Raising a lower bound with T1 and T2 operators, a few at a time: 6 electrons in 5 orbitals of thiirane

Thiirane (C₂H₄S, SMILES C1CS1, with its heavy atoms numbered from the left). Bond lengths in Å: C1–S 1.80; C1–H4 1.08. We keep 6 electrons in 5 localized RHF/6-31G orbitals, and freeze the other 26. Filled in the mean field: 1 = s(S), 2 = σ(C1–H4), 3 = σ(C1–S). Empty: 4 = σ*(C1–S), 5 = σ*(C1–H4).

Let a_p and b_p remove an up and a down electron from orbital p, and E_pq = a_p†a_q + b_p†b_q. Then H = Σ h_pq E_pq + ½ Σ (pq|rs) (E_pq E_rs − δ_qr E_ps) is defined by these rounded integrals, with h_pq = h_qp and (pq|rs) = (qp|rs) = (rs|pq). Any others are set to zero. That can drop small repulsion integrals, apart from their mean field, which we add to h. With that and the rounding, this H is only a model of the active space. Energies are in millihartree.
h11 = −2400, h22 = −2555, h33 = −2619, h44 = −2012, h55 = −1637, h12 = 22, h13 = −216, h14 = 155, h15 = 3, h23 = −130, h24 = −78, h25 = −190, h34 = −80, h35 = −35, h45 = −50
(11|11) = 557, (11|22) = 208, (11|33) = 373, (11|44) = 371, (11|55) = 206, (22|22) = 695, (22|33) = 376, (22|44) = 394, (22|55) = 642, (33|33) = 536, (33|44) = 489, (33|55) = 369, (44|44) = 489, (44|55) = 391, (55|55) = 644
(13|13) = 36, (14|14) = 49, (23|23) = 18, (24|24) = 24, (25|25) = 158, (34|34) = 129, (35|35) = 14, (45|45) = 20
(11|12) = 2, (11|14) = 26, (11|15) = 2, (11|23) = 4, (11|24) = 18, (11|25) = 22, (11|34) = −103, (11|35) = −3, (11|45) = 7, (22|12) = −9, (22|13) = 9, (22|14) = −41, (22|15) = −2, (22|23) = 15, (22|25) = 5, (22|34) = 120, (22|35) = 21, (22|45) = 3, (33|12) = −5, (33|13) = 41, (33|14) = −57, (33|23) = 24, (33|24) = 27, (33|25) = 76, (33|34) = 29, (33|35) = 7, (33|45) = 7, (44|12) = −4, (44|13) = 18, (44|14) = −39, (44|23) = 16, (44|24) = 18, (44|25) = 91, (44|34) = 50, (44|35) = 3, (55|12) = −8, (55|13) = 8, (55|14) = −40, (55|23) = 9, (55|24) = −3, (55|25) = −15, (55|34) = 119, (55|35) = 16
(12|13) = −2, (12|14) = 3, (12|23) = −2, (12|24) = −2, (12|34) = −3, (12|35) = −2, (12|45) = −2, (13|14) = −37, (13|15) = −2, (13|23) = 3, (13|24) = 2, (13|34) = −12, (14|15) = 2, (14|23) = −4, (14|24) = −2, (14|25) = −11, (14|34) = −15, (14|35) = −2, (15|23) = −2, (15|24) = −2, (15|35) = −2, (15|45) = −2, (23|24) = 19, (23|25) = 9, (23|34) = 9, (23|35) = 13, (23|45) = 15, (24|25) = 5, (24|35) = 14, (24|45) = 19, (25|34) = 45, (25|35) = −5, (25|45) = −7, (34|35) = 5, (34|45) = −4, (35|45) = 16

E₀ is the lowest energy of this finite-basis H for 6 electrons with total spin 0. ⟨H⟩ is linear in the moments γ_pq = ⟨E_pq⟩ and Γ(pq|rs) = ⟨E_pq E_rs⟩ − δ_qr γ_ps, the spin-free one- and two-electron reduced density matrices (RDMs). As H is real, we can take the state to be real, with γ_pq = γ_qp and Γ(pq|rs) = Γ(rs|pq) = Γ(qp|sr). Minimizing ⟨H⟩ over all values of the moments that meet a chosen set of necessary conditions is a semidefinite program, and gives a lower bound (the variational 2-RDM method, or bootstrap).

Our operators are the excitations E_pq, the triplet excitations M_pq = √6 b_p†a_q, the singlet pairs S_pq = b_q a_p + b_p a_q, the triplet pairs T_pq = √6 a_q a_p, the hole pairs S† and T†, and c_p = √2 a_p and c†. The square roots only clear fractions. Averaging a state over all directions of its spin leaves γ and Γ unchanged, so we always do so, for trial states too. Then γ and Γ determine the averages of our operators' products, through ⟨a_p†a_q⟩ = γ_pq/2, ⟨a_p†b_r†b_s a_q⟩ = [2Γ(pq|rs) + Γ(ps|rq)]/6 and ⟨a_p†a_r†a_s a_q⟩ = [Γ(pq|rs) − Γ(ps|rq)]/6, and the same with a and b exchanged.

The N-representability conditions that we impose are:
- Sum rules, two for the number of electrons and one for the total spin: Σ γ_pp = 6, Σ_r Γ(pq|rr) = 5γ_pq and Σ_r Γ(pr|rq) = −γ_pq.
- The square O†O has ⟨O†O⟩ ≥ 0 for every real combination O of the operators in a chosen basis, so that their moment matrix ⟨A†B⟩ is positive semidefinite. It has a block for each type of operator, and the constant 1 counts as type E. Complete blocks give the P (S, T), Q (S†, T†) and G (E, M) conditions.

For a cubic operator O, the three-body terms cancel in the anticommutator {O†, O} = O†O + OO†, which we take as its square. So ⟨{O†, O}⟩ ≥ 0 is one more condition on the same moments (Erdahl). Cubic operators in the basis get blocks of their own, with entries ⟨{A†, B}⟩. The blocks Ec and Ma hold the products E_pq c_r (spin 1/2) and M_pq a_r (spin 3/2), and if complete they give the T2 condition. Sc and Ta hold S_pq c_r (spin 1/2) and T_pq a_r (spin 3/2), and give T1. Not all are independent, as S_pq c_r + S_qr c_p + S_rp c_q = 0. As in the T2′ condition, block Ec can also take linear operators L′ and L″, through ⟨(O + L′)†(O + L′) + (O + L″)(O + L″)†⟩ ≥ 0.

This H is small enough to diagonalize, so we do that first. To make a trial state, we take the main kets of the exact lowest state, and optimize and round their amplitudes. This trial state, which we don't normalize, gives an upper bound. In its kets, pq creates the singlet pair a_p†b_q† + a_q†b_p†, and pp creates a_p†b_p†.
ψ = 1000|11 22 33⟩ − 111|11 22 44⟩ − 88|11 33 55⟩ − 31|22 33 44⟩ − 27|13 22 44⟩ + 13|11 23 45⟩ − 13|11 33 44⟩ − 11|11 25 34⟩ + 11|11 44 55⟩ − 8|14 22 33⟩ + 8|14 25 33⟩ − 6|11 22 55⟩ − 6|11 23 44⟩ − 6|11 23 55⟩ + 4|11 22 34⟩ − 4|11 22 45⟩ − 3|11 33 45⟩ + 3|13 44 55⟩ + 3|15 24 33⟩ + 3|33 44 55⟩ − 2|11 22 35⟩ − 2|11 24 33⟩ − 2|13 22 45⟩ − 2|22 33 45⟩ + 2|25 33 44⟩ + |11 24 55⟩ + |11 25 44⟩ + |11 35 44⟩ − |13 22 55⟩ + |13 25 44⟩
Its energy is U ≈ −9674.624, and its correlation energy, counted from its first ket, is 35. The orbitals hold 2.00, 1.98, 1.97, 0.03 and 0.02 electrons. By the gap we mean U minus the lower bound, and by a gain or loss a rise or fall of the lower bound. We also use E₀ to judge our progress and decide when to stop.

We start with every linear and quadratic operator in the basis. The bound is then −9675.780.

At each step we look for single operators or small groups that would rule out the current minimizer, and shortlist them, mainly by cheap estimates that use ψ. We try each candidate by solving again, and keep the one that raises the bound most per operator. Those that we show or work through are picked afterwards: the winner, and a sample that favours large gains and violations. Choices are made before rounding, and ties or very near ties are broken arbitrarily. Gains, losses and computed bounds follow from the rounded gaps, so a very small gain or loss shows as zero. Moments, matrix entries, weights and other diagnostics are each rounded from unrounded values, so they can disagree in the last digits, or show as zero when small. Numbers are computed in floating point unless they are called proved. Proved bounds are rounded outwards, and the windows between them come from the printed numbers, as do percentages. By the minimizer we mean the optimal moments, taken near their analytic centre if they aren't unique.

The dual solution is a certificate: it writes ⟨H⟩ as the bound plus nonnegative terms, such as weighted squares. A term's slack is its value in ψ, so the slacks add up to the gap and show where the bound, or ψ, falls short. In a tight certificate, an operator's square can therefore have a large weight only if the operator nearly annihilates ψ. A certificate's split into squares isn't unique, so squares that we quote in different places can come from different splits.

Step 1. The gap is 1.156. We try 22 candidates, and show 9.
(a) The minimizer has Γ(22|44) = 0.0577 (0.0600 in ψ) and γ44 = 0.0327 (0.0317 in ψ). For A = S24c5,
⟨{A†, A}⟩ = 4 − 2γ22 − 2γ44 − 2γ55 + 2Γ(22|44) + Γ(22|55) + 2Γ(24|42) + Γ(44|55) = −0.0020
So O = A has ⟨{O†, O}⟩ = −0.0020, against 0.00016 in ψ.
Adding S24c5 gains 0.086.
(b) The minimizer has Γ(23|45) = −0.020 (−0.015 in ψ; coefficient 30 in ⟨H⟩, counting every term with this moment). For A = M22a5 and B = M32a4,
⟨{A†, A}⟩ = 3γ22 − 3Γ(22|22) − Γ(22|55) − 2Γ(25|52) = 0.0004
⟨{A†, B}⟩ = −2Γ(23|45) − Γ(25|43) = 0.024, ⟨{B†, B}⟩ = 3γ33 − 2Γ(22|33) + Γ(22|44) − Γ(23|32) − Γ(24|42) − 2Γ(33|44) − Γ(34|43) = 0.12
So O = A − 0.2B has ⟨{O†, O}⟩ = −0.0044, against 0.0013 in ψ.
Adding M22a5 and M32a4 gains 0.265, though neither helps alone.
(c) The minimizer has Γ(45|54) = −0.0022 (0.0008 in ψ; coefficient 20 in ⟨H⟩) and Γ(23|45) = −0.020 (−0.015 in ψ; coefficient 30 in ⟨H⟩). For A = S45c2 and B = S55c3,
⟨{A†, A}⟩ = 4 − 2γ22 − 2γ44 − 2γ55 + Γ(22|44) + Γ(22|55) + 2Γ(44|55) + 2Γ(45|54) = 0.0043
⟨{A†, B}⟩ = 2Γ(23|45) = −0.039, ⟨{B†, B}⟩ = 8 − 4γ33 − 8γ55 + 4Γ(33|55) + 4Γ(55|55) = 0.16
So O = A + 0.2B has ⟨{O†, O}⟩ = −0.0049, against 0.00083 in ψ.
Adding S45c2 and S55c3 gains 0.171, though neither helps alone.
Gains from other candidates: E23c5, E32c5 and E45c5 → 0.231; E32c5 and E45c5 → 0.136; E35c2 → 0.014; M42a4, M43a5 and M52a5 → 0.225; M43a5 and M52a5 → 0.164; S35c2 → 0.009.
We keep M22a5 and M32a4. Since M32a4 puts an electron into the nearly full σ(C1–S), and its adjoint puts an electron into the nearly full σ(C1–H4), both nearly annihilate ψ, and its square averages to only 0.12 there. The new certificate has M32a4 in the square of M22a5 − 0.15 M32a4, with weight 111, and its cross terms with M32a4 supply 34 of the coefficient 90 of Γ(25|43) in ⟨H⟩.

Step 2. The gap is 0.891. We try 40 candidates, and show 10.
(a) The minimizer has Γ(23|23) = 0.0057 (0.0039 in ψ; coefficient 18 in ⟨H⟩) and Γ(23|45) = −0.0168 (−0.0148 in ψ; coefficient 30 in ⟨H⟩). For A = M23a4, B = M22a5 and C = M32a4,
⟨{A†, A}⟩ = 3γ22 − 2Γ(22|33) − 2Γ(22|44) − Γ(23|32) − Γ(24|42) + Γ(33|44) − Γ(34|43) = 0.0010
⟨{A†, B}⟩ = Γ(23|54) − Γ(24|53) = −0.0003, ⟨{B†, B}⟩ = 3γ22 − 3Γ(22|22) − Γ(22|55) − 2Γ(25|52) = 0.003
⟨{A†, C}⟩ = −3Γ(23|23) = −0.0171, ⟨{B†, C}⟩ = −2Γ(23|45) − Γ(25|43) = 0.018, ⟨{C†, C}⟩ = 3γ33 − 2Γ(22|33) + Γ(22|44) − Γ(23|32) − Γ(24|42) − 2Γ(33|44) − Γ(34|43) = 0.117
So O = A − 0.7B + 0.3C has ⟨{O†, O}⟩ = −0.0044, against 0.0024 in ψ.
Adding M23a4 gains 0.169.
(b) The minimizer has Γ(22|55) = 0.0014 (0.0023 in ψ). For A = E35c2,
⟨{A†, A}⟩ = 2γ33 − Γ(22|33) + Γ(22|55) + 2Γ(35|53) = −0.0010
So O = A has ⟨{O†, O}⟩ = −0.0010, against 0.0013 in ψ.
Adding E35c2 gains 0.009.
Gains from other candidates: M12a4 → 0.009; M12a5 → 0.006; M32a5 → 0.003; M52a3 → 0.021; M52a4 → 0.012; S22c5 → 0.013; S22c5 and S33c5 → 0.206; S35c2 → 0.019.
We keep M23a4, which takes two electrons from σ(C1–S) and σ*(C1–S) and puts one into σ(C1–H4). Since M23a4 puts an electron into the nearly full σ(C1–H4), and its adjoint puts an electron into the nearly full σ(C1–S), both nearly annihilate ψ, and its square averages to only 0.0019 there. The new certificate has M23a4 in the square of M22a5 − 0.42 M23a4 − 0.22 M32a4, with weight 125.

Step 3. The gap is 0.722. We try 47 candidates, and show 9.
Terms with most slack, taking at most one from each block: the square of E22 + E55 + 0.56 E34 − 2.14 + … with weight 171 has 0.16; the square of M22a5 − 0.42 M23a4 − 0.22 M32a4 with weight 125 has 0.11.
(a) The minimizer has γ55 = 0.0182 (0.0176 in ψ) and Γ(22|55) = 0.0017 (0.0023 in ψ). For A = S22c5 and B = S33c5,
⟨{A†, A}⟩ = 8 − 8γ22 − 4γ55 + 4Γ(22|22) + 4Γ(22|55) = −0.0011
⟨{A†, B}⟩ = 4Γ(23|23) = 0.016, ⟨{B†, B}⟩ = 8 − 8γ33 − 4γ55 + 4Γ(33|33) + 4Γ(33|55) = 0.16
So O = A − 0.1B has ⟨{O†, O}⟩ = −0.0027, against 0.00041 in ψ.
Adding S22c5 and S33c5 gains 0.115, and separately they gain 0.012 and 0.000.
(b) The minimizer has Γ(23|45) = −0.0179 (−0.0148 in ψ; coefficient 30 in ⟨H⟩). For A = M22a5, B = M23a4, C = M32a4 and D = M42a4,
⟨{A†, A}⟩ = 3γ22 − 3Γ(22|22) − Γ(22|55) − 2Γ(25|52) = 0.00406
⟨{A†, B}⟩ = Γ(23|54) − Γ(24|53) = −0.00080, ⟨{B†, B}⟩ = 3γ22 − 2Γ(22|33) − 2Γ(22|44) − Γ(23|32) − Γ(24|42) + Γ(33|44) − Γ(34|43) = 0.00431
⟨{A†, C}⟩ = −2Γ(23|45) − Γ(25|43) = 0.02031, ⟨{B†, C}⟩ = −3Γ(23|23) = −0.01209, ⟨{C†, C}⟩ = 3γ33 − 2Γ(22|33) + Γ(22|44) − Γ(23|32) − Γ(24|42) − 2Γ(33|44) − Γ(34|43) = 0.1173
⟨{A†, D}⟩ = −2Γ(24|45) − Γ(25|44) = 0.00173, ⟨{B†, D}⟩ = −3Γ(23|24) = −0.00071, ⟨{C†, D}⟩ = 3γ34 − 2Γ(22|34) − Γ(23|42) − 3Γ(34|44) = 0.0043, ⟨{D†, D}⟩ = 3γ44 − Γ(22|44) − 2Γ(24|42) − 3Γ(44|44) = 0.0071
So O = A − 0.4B − 0.2C − 0.2D has ⟨{O†, O}⟩ = −0.00015, against 0.0011 in ψ.
Adding M42a4 gains 0.003.
(c) The minimizer has Γ(55|55) = 0.0170 (0.0156 in ψ) and Γ(23|45) = −0.0179 (−0.0148 in ψ; coefficient 30 in ⟨H⟩). For A = M52a5 and B = M43a5,
⟨{A†, A}⟩ = 3γ55 − Γ(22|55) − 2Γ(25|52) − 3Γ(55|55) = 0
⟨{A†, B}⟩ = −2Γ(23|45) − Γ(25|43) = 0.020, ⟨{B†, B}⟩ = 3γ44 − 2Γ(33|44) + Γ(33|55) − Γ(34|43) − Γ(35|53) − 2Γ(44|55) − Γ(45|54) = 0.12
So O = A − 0.2B has ⟨{O†, O}⟩ = −0.0032, against 0.0011 in ψ.
Adding M43a5 and M52a5 gains 0.068, and separately they gain 0.000 and 0.003.
Gains from other candidates: M21a4 → 0.049; M42a4, M43a5 and M52a5 → 0.074; M52a3 → 0.024; M52a4 and M53a5 → 0.073; S22c5 → 0.012; S22c5 and S44c5 → 0.107.
We keep S22c5 and S33c5.

In tables, O combines the new operators, and perhaps some already in the basis, so that its square has a negative average at the minimizer.

Step 4. The gap is 0.607. We try 50 candidates, and show 7.
The minimizer has γ24 = −0.018 (−0.004 in ψ; coefficient −156 in ⟨H⟩). For A = S24c5, B = S22c5 and C = S33c5,
⟨{A†, A}⟩ = 4 − 2γ22 − 2γ44 − 2γ55 + 2Γ(22|44) + Γ(22|55) + 2Γ(24|42) + Γ(44|55) = 0.0004
⟨{A†, B}⟩ = −4γ24 + 4Γ(22|24) + 2Γ(24|55) = 0.0004, ⟨{B†, B}⟩ = 8 − 8γ22 − 4γ55 + 4Γ(22|22) + 4Γ(22|55) = 0.0016
⟨{A†, C}⟩ = 4Γ(23|43) = −0.0099, ⟨{B†, C}⟩ = 4Γ(23|23) = 0.0156, ⟨{C†, C}⟩ = 8 − 8γ33 − 4γ55 + 4Γ(33|33) + 4Γ(33|55) = 0.156
So O = A − 0.9B + 0.2C has ⟨{O†, O}⟩ = −0.0024, against 0.0018 in ψ.
Adding S24c5 gains 0.007.
Other candidates:
add | O | ⟨{O†, O}⟩ | in ψ | gain
M32a5, M52a5, M54a5 | M32a5 − M54a5 − 0.6 M52a5 | −0.0061 | 0.0011 | 0.041
M32a5, M54a5 | M32a5 − M54a5 | −0.0037 | 0.00079 | 0.029
S44c5 | S22c5 + 0.02 S44c5 | −0.00090 | 0.0010 | 0.041
M43a4 | M22a5 + 0.5 M43a4 − 0.4 M23a4 − 0.2 M32a4 | −0.00079 | 0.0011 | 0.041
M52a3 | M22a5 − 0.2 M23a4 − 0.2 M32a4 + 0.01 M52a3 | −0.00031 | 0.00079 | 0.037
S23c5 | S22c5 + 0.2 S23c5 − 0.1 S33c5 | −0.00027 | 0.00047 | 0.010
We keep S44c5, which takes three electrons from σ*(C1–S) and σ*(C1–H4). To see why S22c5 and S44c5 go together, note that (S22c5)†|11 33 44⟩ = (S44c5)†|11 22 33⟩. These kets have amplitudes −13 and 1000 in ψ, so they cancel in the adjoint of S22c5 + 0.013 S44c5. Its square averages to 0.00061 in ψ, against 0.0019 for S22c5 alone. The new certificate has S44c5 in the square of S22c5 − 0.06 S33c5 + 0.007 S44c5, with weight 100, and its cross terms with S44c5 supply 5.8 of the coefficient 24 of Γ(24|24) in ⟨H⟩.

Step 5. The gap is 0.566. We try 51 candidates, and show 11.
(a) The minimizer has Γ(24|33) = −0.035 (−0.008 in ψ; coefficient 54 in ⟨H⟩). For A = M22a5, B = M43a4, C = M23a4 and D = M32a4,
⟨{A†, A}⟩ = 3γ22 − 3Γ(22|22) − Γ(22|55) − 2Γ(25|52) = 0.00310
⟨{A†, B}⟩ = 0, ⟨{B†, B}⟩ = 3γ44 − Γ(33|44) − 2Γ(34|43) − 3Γ(44|44) = 0.0033
⟨{A†, C}⟩ = Γ(23|54) − Γ(24|53) = −0.00102, ⟨{B†, C}⟩ = 3γ24 − Γ(23|34) − 2Γ(24|33) − 3Γ(24|44) = 0.0011, ⟨{C†, C}⟩ = 3γ22 − 2Γ(22|33) − 2Γ(22|44) − Γ(23|32) − Γ(24|42) + Γ(33|44) − Γ(34|43) = 0.0045
⟨{A†, D}⟩ = −2Γ(23|45) − Γ(25|43) = 0.0186, ⟨{B†, D}⟩ = −3Γ(23|43) = 0.0074, ⟨{C†, D}⟩ = −3Γ(23|23) = −0.0120, ⟨{D†, D}⟩ = 3γ33 − 2Γ(22|33) + Γ(22|44) − Γ(23|32) − Γ(24|42) − 2Γ(33|44) − Γ(34|43) = 0.120
So O = A + 0.5B − 0.4C − 0.2D has ⟨{O†, O}⟩ = −0.0010, against 0.0011 in ψ.
Adding M43a4 gains 0.043.
(b) The minimizer has Γ(23|45) = −0.0170 (−0.0148 in ψ; coefficient 30 in ⟨H⟩) and Γ(22|24) = −0.017 (−0.004 in ψ; coefficient 0 in ⟨H⟩). For A = M22a5, B = M32a4 and C = M24a5,
⟨{A†, A}⟩ = 3γ22 − 3Γ(22|22) − Γ(22|55) − 2Γ(25|52) = 0.00310
⟨{A†, B}⟩ = −2Γ(23|45) − Γ(25|43) = 0.0186, ⟨{B†, B}⟩ = 3γ33 − 2Γ(22|33) + Γ(22|44) − Γ(23|32) − Γ(24|42) − 2Γ(33|44) − Γ(34|43) = 0.120
⟨{A†, C}⟩ = −3Γ(22|24) + Γ(24|55) − Γ(25|54) = 0.052, ⟨{B†, C}⟩ = 3Γ(23|25) = 0.00, ⟨{C†, C}⟩ = 3γ22 − 2Γ(22|44) − 2Γ(22|55) − Γ(24|42) − Γ(25|52) + Γ(44|55) − Γ(45|54) = 5.86
So O = A − 0.16B − 0.01C has ⟨{O†, O}⟩ = −0.00023, against 0.0011 in ψ.
Adding M24a5 gains 0.028.
Gains from other candidates: M22a3 and M42a5 → 0.008; M32a5 and M54a5 → 0.014; M44a5 → 0.001; M52a3 → 0.034; M53a5 → 0.012; S13c5 → 0.009; S24c5 → 0.015; S34c2 → 0.005; S35c1 → 0.004.
We keep M43a4, which takes two electrons from σ(C1–S) and σ*(C1–S) and puts one into σ*(C1–S).

Step 6. The gap is 0.523. We try 52 candidates, and show 13.
Slack in each block or other part of the certificate, leaving out any that rounds to zero: E 0.23, M 0.05, S 0.02, S† 0.04, T† 0.05, Ma 0.10, Sc 0.03.
Terms with most slack: the square of E25 − 0.87 E34 − 0.58 E55 + 1.11 + … with weight 180 has 0.11; the square of M22a5 − 0.28 M23a4 − 0.18 M32a4 + 0.17 M43a4 with weight 150 has 0.10; the square of T34† + 0.54 T25† + 0.15 T24† − 0.12 T15† + … with weight 91 has 0.044.
(a) The minimizer has Γ(23|45) = −0.0169 (−0.0148 in ψ; coefficient 30 in ⟨H⟩). For A = M22a5, B = M23a4, C = M32a4 and D = M52a3,
⟨{A†, A}⟩ = 3γ22 − 3Γ(22|22) − Γ(22|55) − 2Γ(25|52) = 0.00313
⟨{A†, B}⟩ = Γ(23|54) − Γ(24|53) = −0.00092, ⟨{B†, B}⟩ = 3γ22 − 2Γ(22|33) − 2Γ(22|44) − Γ(23|32) − Γ(24|42) + Γ(33|44) − Γ(34|43) = 0.0045
⟨{A†, C}⟩ = −2Γ(23|45) − Γ(25|43) = 0.01841, ⟨{B†, C}⟩ = −3Γ(23|23) = −0.0115, ⟨{C†, C}⟩ = 3γ33 − 2Γ(22|33) + Γ(22|44) − Γ(23|32) − Γ(24|42) − 2Γ(33|44) − Γ(34|43) = 0.1199
⟨{A†, D}⟩ = −3Γ(25|35) = −0.0442, ⟨{B†, D}⟩ = 3Γ(24|25) = −0.021, ⟨{C†, D}⟩ = −3Γ(34|35) = 0.032, ⟨{D†, D}⟩ = 3γ55 + Γ(22|33) − 2Γ(22|55) − Γ(23|32) − Γ(25|52) − 2Γ(33|55) − Γ(35|53) = 5.86
So O = A − 0.2B − 0.17C + 0.01D has ⟨{O†, O}⟩ = −0.00022, against 0.00051 in ψ.
Adding M52a3 gains 0.034.
(b) The minimizer has γ55 = 0.0183 (0.0176 in ψ) and Γ(24|53) = −0.0008 (0.0000 in ψ; coefficient 28 in ⟨H⟩). For A = S22c5 and B = S34c2,
⟨{A†, A}⟩ = 8 − 8γ22 − 4γ55 + 4Γ(22|22) + 4Γ(22|55) = 0.0016
⟨{A†, B}⟩ = −2Γ(23|54) − 2Γ(24|53) = 0.0051, ⟨{B†, B}⟩ = 4 − 2γ22 − 2γ33 − 2γ44 + Γ(22|33) + Γ(22|44) + 2Γ(33|44) + 2Γ(34|43) = 0.0110
So O = A − 0.4B has ⟨{O†, O}⟩ = −0.00072, against 0.0019 in ψ.
Adding S34c2 gains 0.009.
Gains from other candidates: M22a3 and M42a5 → 0.019; M24a5 → 0.003; M32a5 and M54a5 → 0.019; M44a5 → 0.007; M53a4 → 0.006; S15c3 → 0.005; S24c3 → 0.019; S24c5 → 0.002; S25c4 → 0.001; S45c2 → 0.007; S55c2 → 0.005.
We keep M52a3, which takes two electrons from σ(C1–H4) and σ(C1–S) and puts one into σ*(C1–H4). The new certificate has M52a3 in the square of M22a5 − 0.26 M23a4 − 0.18 M32a4 + 0.005 M52a3 + …, with weight 153, and its cross terms with M52a3 supply −4.7 of the coefficient −10 of Γ(25|35) in ⟨H⟩.

Step 7. The gap is 0.489. We try 52 candidates, and show 10.
(a) The minimizer has γ55 = 0.0181 (0.0176 in ψ). For A = S22c5 and B = S34c2,
⟨{A†, A}⟩ = 8 − 8γ22 − 4γ55 + 4Γ(22|22) + 4Γ(22|55) = 0.0016
⟨{A†, B}⟩ = −2Γ(23|54) − 2Γ(24|53) = 0.0053, ⟨{B†, B}⟩ = 4 − 2γ22 − 2γ33 − 2γ44 + Γ(22|33) + Γ(22|44) + 2Γ(33|44) + 2Γ(34|43) = 0.0112
So O = A − 0.4B has ⟨{O†, O}⟩ = −0.00085, against 0.0019 in ψ.
Adding S34c2 gains 0.012.
(b) The minimizer has Γ(23|45) = −0.0169 (−0.0148 in ψ; coefficient 30 in ⟨H⟩). For A = M22a5, B = M32a4, C = M23a5 and D = M52a3,
⟨{A†, A}⟩ = 3γ22 − 3Γ(22|22) − Γ(22|55) − 2Γ(25|52) = 0.00326
⟨{A†, B}⟩ = −2Γ(23|45) − Γ(25|43) = 0.01835, ⟨{B†, B}⟩ = 3γ33 − 2Γ(22|33) + Γ(22|44) − Γ(23|32) − Γ(24|42) − 2Γ(33|44) − Γ(34|43) = 0.120
⟨{A†, C}⟩ = −3Γ(22|23) + Γ(23|55) − Γ(25|53) = −0.0036, ⟨{B†, C}⟩ = 0, ⟨{C†, C}⟩ = 3γ22 − 2Γ(22|33) − 2Γ(22|55) − Γ(23|32) − Γ(25|52) + Γ(33|55) − Γ(35|53) = 0.122
⟨{A†, D}⟩ = −3Γ(25|35) = −0.032, ⟨{B†, D}⟩ = −3Γ(34|35) = 0.026, ⟨{C†, D}⟩ = 3Γ(25|25) = −0.53, ⟨{D†, D}⟩ = 3γ55 + Γ(22|33) − 2Γ(22|55) − Γ(23|32) − Γ(25|52) − 2Γ(33|55) − Γ(35|53) = 5.86
So O = A − 0.16B + 0.1C + 0.014D has ⟨{O†, O}⟩ = −0.00039, against 0.00043 in ψ.
Adding M23a5 gains 0.040.
(c) The minimizer has Γ(24|53) = −0.0008 (0.0000 in ψ; coefficient 28 in ⟨H⟩) and Γ(44|55) = 0.0056 (0.0026 in ψ). For A = M32a5 and B = M54a5,
⟨{A†, A}⟩ = 3γ33 − 2Γ(22|33) + Γ(22|55) − Γ(23|32) − Γ(25|52) − 2Γ(33|55) − Γ(35|53) = 0.0017
⟨{A†, B}⟩ = −Γ(23|54) − 2Γ(24|53) = 0.0035, ⟨{B†, B}⟩ = 3γ55 − Γ(44|55) − 2Γ(45|54) − 3Γ(55|55) = 0.0015
So O = A − B has ⟨{O†, O}⟩ = −0.0038, against 0.00079 in ψ.
Adding M32a5 and M54a5 gains 0.031, and separately they gain 0.004 and 0.004.
Gains from other candidates: M22a3 and M42a5 → 0.017; M33a4 → 0.012; M41a4 → 0.006; M44a5 → 0.006; S24c3 → 0.021; S24c5 → 0.004; S35c1 → 0.005.
We keep M23a5, which takes two electrons from σ(C1–S) and σ*(C1–H4) and puts one into σ(C1–H4).

Step 8. The gap is 0.449. We try 52 candidates, and show 11.
(a) The minimizer has γ55 = 0.0182 (0.0176 in ψ). For A = S22c5, B = S24c3 and C = S33c5,
⟨{A†, A}⟩ = 8 − 8γ22 − 4γ55 + 4Γ(22|22) + 4Γ(22|55) = 0.00162
⟨{A†, B}⟩ = 2Γ(24|53) = −0.0017, ⟨{B†, B}⟩ = 4 − 2γ22 − 2γ33 − 2γ44 + Γ(22|33) + 2Γ(22|44) + 2Γ(24|42) + Γ(33|44) = 0.0064
⟨{A†, C}⟩ = 4Γ(23|23) = 0.0154, ⟨{B†, C}⟩ = −2Γ(23|45) − 2Γ(25|43) = 0.003, ⟨{C†, C}⟩ = 8 − 8γ33 − 4γ55 + 4Γ(33|33) + 4Γ(33|55) = 0.157
So O = A + 0.3B − 0.1C has ⟨{O†, O}⟩ = −0.00051, against 0.0010 in ψ.
Adding S24c3 gains 0.022.
(b) The minimizer has γ55 = 0.0182 (0.0176 in ψ) and Γ(24|53) = −0.0009 (0.0000 in ψ; coefficient 28 in ⟨H⟩). For A = S22c5 and B = S34c2,
⟨{A†, A}⟩ = 8 − 8γ22 − 4γ55 + 4Γ(22|22) + 4Γ(22|55) = 0.0016
⟨{A†, B}⟩ = −2Γ(23|54) − 2Γ(24|53) = 0.0057, ⟨{B†, B}⟩ = 4 − 2γ22 − 2γ33 − 2γ44 + Γ(22|33) + Γ(22|44) + 2Γ(33|44) + 2Γ(34|43) = 0.0117
So O = A − 0.4B has ⟨{O†, O}⟩ = −0.0011, against 0.0019 in ψ.
Adding S34c2 gains 0.016.
Gains from other candidates: M12a4 → 0.020; M32a5 and M54a5 → 0.028; M33a5 → 0.012; M44a5 → 0.005; S15c2 → 0.003; S15c3 → 0.006; S22c4 → 0.009; S24c5 → 0.009; S55c2 → 0.007.
We keep S24c3, which takes three electrons from σ(C1–H4), σ(C1–S) and σ*(C1–S). The new certificate has S24c3 in the square of S22c5 + 0.09 S24c3 − 0.07 S33c5 + …, with weight 120.

Step 9. The gap is 0.427. We try 51 candidates, and show 7.
add | O | ⟨{O†, O}⟩ | in ψ | gain
M12a4 | M22a5 − 0.4 M23a4 − 0.2 M32a4 + 0.2 M43a4 + 0.08 M12a4 + 0.005 M52a3 | −0.00020 | 0.00074 | 0.022
M42a5 | M22a5 + 0.6 M42a5 + 0.3 M43a4 − 0.15 M32a4 + 0.05 M23a5 + 0.01 M52a3 | −0.00034 | 0.00076 | 0.002
M42a5, M54a5 | M54a5 − 0.6 M42a5 + 0.1 M23a5 | −0.0016 | 0.00093 | 0.016
M52a4 | M22a5 − 0.2 M23a4 − 0.17 M32a4 + 0.05 M23a5 + 0.04 M52a4 + 0.01 M52a3 | −0.000049 | 0.00029 | 0.003
S24c5 | S24c5 − 0.9 S22c5 − 0.02 S44c5 | −0.0017 | 0.00087 | 0.005
S45c2 | S22c5 + 0.2 S45c2 − 0.06 S33c5 + 0.007 S44c5 | −0.00031 | 0.00042 | 0.012
S55c3 | S22c5 − 0.06 S33c5 − 0.03 S55c3 + 0.006 S44c5 | −0.00012 | 0.00035 | 0.013
We keep M12a4, which takes two electrons from σ(C1–H4) and σ*(C1–S) and puts one into s(S). The new certificate has M12a4 in the square of M22a5 − 0.23 M23a4 + 0.18 M43a4 − 0.17 M32a4 + 0.03 M12a4 + …, with weight 164, and its cross terms with M12a4 supply 3.7 of the coefficient 18 of Γ(13|22) in ⟨H⟩.

Step 10. The gap is 0.405. We try 50 candidates, and show 5.
Gains from some candidates: M42a5, M53a5 and M54a5 → 0.023; M42a5 and M54a5 → 0.015; S22c3 → 0.013; S35c2 → 0.001; S55c3 → 0.012.
A larger group can help where its members can't. So when progress is slow, we may also add many of a block's operators at once, and repeatedly drop those that the certificate needs least. Of the groups along the way that are small enough for one step (never over 14) and keep over 15% of the gain that the pruning starts with, we take the one that gains most per operator. Blocks that are hardly violated or lack fewer than four operators are left out. A dash means that the operators added gain too little to be worth pruning, or that pruning left no such group. In block Ec the pruning starts from only 64 of the missing operators.
block | lowest eigenvalue if complete | missing operators | gain from all | group left by pruning | its gain | per operator
Ec | −0.0037 | 135 | 0.377 | – | – | –
Ma | −0.0031 | 43 | 0.324 | M13a4, M13a5, M21a5, M22a4, M31a5, M32a5, M33a4, M33a5, M34a5, M42a3, M42a5, M51a2, M52a4, M54a5 | 0.227 | 0.016
Sc | −0.0034 | 46 | 0.271 | S22c3, S22c4, S55c4 | 0.058 | 0.019
We keep S22c3, S22c4 and S55c4.
Along the way we also measured S22c4 and S55c4 together, which would have gained 0.040. That is more per operator than our choice, but we passed them over for gaining too little in all.

Steps 11 to 13, showing only what we keep:
step | gap | add | O | ⟨{O†, O}⟩ | in ψ | gain
11 | 0.347 | S55c2 | S22c5 + 0.4 S55c2 − 0.1 S33c5 − 0.04 S22c4 − 0.01 S55c4 + 0.005 S22c3 | −0.00024 | 0.00050 | 0.019
12 | 0.328 | S44c2 | (no short one found with round coefficients and a sizeable violation) | – | – | 0.013
13 | 0.315 | S45c2 | S22c5 + 0.25 S45c2 − 0.06 S33c5 − 0.05 S22c4 − 0.01 S55c4 + 0.007 S44c5 | −0.00032 | 0.00031 | 0.014

Step 14. The gap is 0.301. We try 61 candidates, and show 7.
Terms with most slack: the square of E34 + 0.42 E25 + 0.32 E22 − 0.8 + … with weight 295 has 0.08; the square of M22a5 − 0.16 M32a4 − 0.14 M23a4 + 0.14 M43a4 + … with weight 179 has 0.031; the square of T34† + 0.52 T25† + 0.15 T14† + 0.11 T24† + … with weight 74 has 0.022.
Gains from some candidates: M24a5 → 0.003; M42a5 → 0.000; M54a5 → 0.005; S23c5 → 0.006; S23c5, S24c5 and S35c2 → 0.024; S23c5 and S35c2 → 0.017; S34c5 → 0.004.
We again add many operators at once and prune them. In block Ec the pruning starts from only 64 of the missing operators.
block | lowest eigenvalue if complete | missing operators | gain from all | group left by pruning | its gain | per operator
Ec | −0.0026 | 135 | 0.273 | – | – | –
Ma | −0.0028 | 43 | 0.220 | M13a4, M13a5, M21a5, M22a4, M24a5, M31a5, M32a5, M33a5, M34a5, M41a3, M42a5, M51a2, M52a4, M54a5 | 0.142 | 0.010
Sc | −0.0029 | 40 | 0.167 | S11c3, S23c5, S33c1, S35c2, S44c3 | 0.027 | 0.0054
We keep M13a4, M13a5, M21a5, M22a4, M24a5, M31a5, M32a5, M33a5, M34a5, M41a3, M42a5, M51a2, M52a4 and M54a5.

At step 12 we also tried adding many operators at once and pruning them, but got no better small group. With 31 operators added, the bound is −9674.783 and the gap is 0.159. We stop here to keep the program small.

Gains from completing one block: Ec → 0.131; Ma → 0.078; Sc → 0.050; Ta → 0.000.
Completing every cubic block would leave a gap of 0.028.

To see which of the first 13 choices still matter, we take each out of the final basis in turn:
operators | gain when added | loss if removed now
M22a5, M32a4 | 0.265 | 0.139
M23a4 | 0.169 | 0.004
S22c5, S33c5 | 0.115 | 0.049
S44c5 | 0.041 | 0.012
M43a4 | 0.043 | 0.001
M52a3 | 0.034 | 0.056
M23a5 | 0.040 | 0.024
S24c3 | 0.022 | 0.001
M12a4 | 0.022 | 0.037
S22c3, S22c4, S55c4 | 0.058 | 0.029
S55c2 | 0.019 | 0.024
S44c2 | 0.013 | 0.007
S45c2 | 0.014 | 0.000

The sum-of-squares certificate for the conditions that we chose, rounded to rational numbers and verified in exact arithmetic, proves E₀ ≥ −9674.783. These are some of its main squares:
weight | operator | slack
289 | E25 + 0.36 E34 + 0.15 E44 − 0.56 + … | 0.044
164 | M22a5 + 0.41 M33a5 + 0.2 M13a4 − 0.12 M13a5 + … | 0.004
112 | M33a5 + 0.65 M22a4 − 0.34 M13a5 − 0.33 M31a5 + … | 0.016
78 | S22c5 + 0.32 S55c2 − 0.07 S33c5 − 0.04 S22c4 + … | 0.008
40 | M32a5 − 0.73 M42a5 + 0.67 M13a4 + 0.28 M22a4 + … | 0.006
21 | M13a4 − 0.62 M21a5 − 0.39 M22a4 − 0.25 M23a5 + … | 0.008

With the trial state, we have proved −9674.783 ≤ E₀ ≤ −9674.623, a window of 0.160, or 0.46% of ψ's correlation energy. Our earlier diagonalization gave E₀ ≈ −9674.648, so the lower bound is off by 0.135 and the upper by 0.025.